Forces and potentials from energy bounds for ³B₂ and ¹B₂ in C₃¹⁶⁺ (isosceles triangle with apex angle 120°, R = 1 bohr)

Two electrons move in the continuum around fixed nuclei: C(1) and C(3) are each a distance R from C(2), at an angle of 120°, where R = 1. In atomic units Ĥ = h₁ + h₂ + 1/r₁₂, with h = −∇²/2 − 6/r_C(1) − 6/r_C(2) − 6/r_C(3). Energies omit the nuclear repulsion, 2·36/1 + 36/1.732 ≈ 92.785. The point group is C2v, with C(1) at (0, 0.87, −0.17), C(2) at (0, 0, 0.33) and C(3) at (0, −0.87, −0.17). In each of the sectors ³B₂ (transforming like y) and ¹B₂, the levels are E₀ ≤ E₁ ≤ …, with each multiplet counted once. What does an enclosure of E₀ prove about the exact state?

Bounds are rounded outwards (lower ones and ρ down, upper ones up), and the factor 2λ + 2c − s is rounded up. Relative widths come from the printed numbers.

Certified lower bounds on the levels of h include −30.149 (1a₁), −27.597 (1b₂), −27.466 (2a₁) and −15.961 (2b₂). Their sums bound the levels of Ĥ, as the repulsion is positive. Bazley's projection, 1/r₁₂ ≥ (Q r₁₂ Q)⁻¹ with Q spanned by the pairs of 32 orbitals, restores part of it:

sector | some low configurations without repulsion | Bazley's E₀ ≥ | Bazley's E₁ ≥
³B₂ | 1a₁ 1b₂ −57.746, 1b₂ 2a₁ −55.063, 1a₁ 2b₂ −46.110 | −56.741 | −54.446
¹B₂ | 1a₁ 1b₂ −57.746, 1b₂ 2a₁ −55.063, 1a₁ 2b₂ −46.110 | −56.667 | −51.957

A normalized ψ of K correlated Gaussians has λ = ⟨Ĥ⟩ and r = (Ĥ − λ)ψ. Even with half its kinetic energy, h is certified to stay above −60. So with T the electrons' kinetic energy and any s > 0, Ĥ + c ≥ (T + s)/2 for c = 120 + s/2. Given ρ ≤ E₁ and μ ≥ ⟨r|(Ĥ + c)⁻¹|r⟩, the weighted Temple inequality bounds λ − E₀ by ε = μ(ρ + c)/(ρ − λ). Where Bazley's bound on E₀ is closer, ε is the distance to that. The part χ of ψ orthogonal to the exact state lies above ρ and has ⟨χ|Ĥ − E₀|χ⟩ ≤ ε, so ‖χ‖² ≤ b = ε/(ρ − λ) and ⟨χ|T|χ⟩ ≤ τ = 2ε + (2λ + 2c − s)b. By hydrogen's inequality ⟨χ|1/r|χ⟩ ≤ ‖χ‖‖∇χ‖, its 1/r₁₂ is at most √(bτ), and its Σ1/r over both electrons twice that. For an operator A ≥ 0, √⟨A⟩ obeys the triangle inequality, so the exact mean lies between the two values (√⟨ψ|A|ψ⟩ ± √⟨χ|A|χ⟩)², once the larger is divided by 1 − b. Each step is rounded outwards, with μ covering the rounding of λ, and each ± has one more unit in its last digit for the rounding of the root before it.

³B₂ has ρ = −54.45, s = 20 and c = 130. Some smaller bases give:

K | λ | μ | ε | b | τ | √(T in ψ) ± √τ | exact T
32 | −56.691 | 0.0116 | 0.050 | 0.0224 | 2.94 | 5.92 ± 1.73 | [17, 60]
64 | −56.6957 | 0.00113 | 0.0381 | 0.0170 | 2.23 | 5.92 ± 1.51 | [19, 57]
128 | −56.69615 | 9.30×10⁻⁵ | 0.00313 | 0.00140 | 0.184 | 5.917 ± 0.430 | [30, 41]

At K = 256 (38 s), λ = −56.696189 and μ = 1.31×10⁻⁵. Rounding up, ε = 0.000441, b = 0.000441/2.246189 = 0.000197, τ = 2·0.000441 + 126.61·0.000197 = 0.0259 and √(bτ) = 0.00226.

A | mean in ψ | its root ± √(bound in χ) | exact mean | relative width
T | 35.0138 | 5.917 ± 0.162 | [33.1, 37.0] | 11%
1/r₁₂ | 1.00437 | 1.0022 ± 0.0477 | [0.91, 1.11] | 20%
Σ1/r_C(1) | 4.38028 | 2.0929 ± 0.0674 | [4.10, 4.67] | 13%
Σ1/r_C(2) | 6.69182 | 2.5869 ± 0.0674 | [6.34, 7.05] | 11%

¹B₂ has ρ = −51.96, s = 20 and c = 130. Some smaller bases give:

K | λ | μ | ε | b | τ | √(T in ψ) ± √τ | exact T
32 | −56.614 | 0.00942 | 0.053 | 0.0114 | 1.56 | 5.96 ± 1.26 | [22, 53]
64 | −56.6178 | 0.000961 | 0.0162 | 0.00348 | 0.474 | 5.962 ± 0.690 | [27, 45]
128 | −56.61818 | 0.000111 | 0.00186 | 0.000400 | 0.0545 | 5.962 ± 0.235 | [32.7, 38.5]

At K = 256 (36 s), λ = −56.618222 and μ = 1.67×10⁻⁵. Rounding up, ε = 0.000280, b = 0.000280/4.658222 = 6.02×10⁻⁵, τ = 2·0.000280 + 126.77·6.02×10⁻⁵ = 0.00820 and √(bτ) = 0.000703.

A | mean in ψ | its root ± √(bound in χ) | exact mean | relative width
T | 35.54545 | 5.9620 ± 0.0907 | [34.4, 36.7] | 6.5%
1/r₁₂ | 1.06068 | 1.0299 ± 0.0267 | [1.00, 1.12] | 11%
Σ1/r_C(1) | 4.29758 | 2.0731 ± 0.0376 | [4.14, 4.46] | 7.4%
Σ1/r_C(2) | 6.94223 | 2.6348 ± 0.0376 | [6.74, 7.15] | 5.9%

The total energy E is E₀ ∈ [λ − ε, λ] plus the centres' own [92.7846, 92.7847]. The virial theorem gives the force on a uniform stretch, −R dE/dR = E + ⟨T⟩:

state | E | E + ⟨T⟩ | dE/dR | the frame tends to
³B₂ | [36.0879, 36.0886] | [69.1879, 73.0886] | [−73.1, −69.1] | expand
¹B₂ | [36.1660, 36.1665] | [70.5660, 72.8665] | [−72.9, −70.5] | expand

The exact means are ordered (with overlapping ones in braces) as follows.
T: {³B₂, ¹B₂}
1/r₁₂: {³B₂, ¹B₂}
Σ1/r_C(1): {³B₂, ¹B₂}
Σ1/r_C(2): {³B₂, ¹B₂}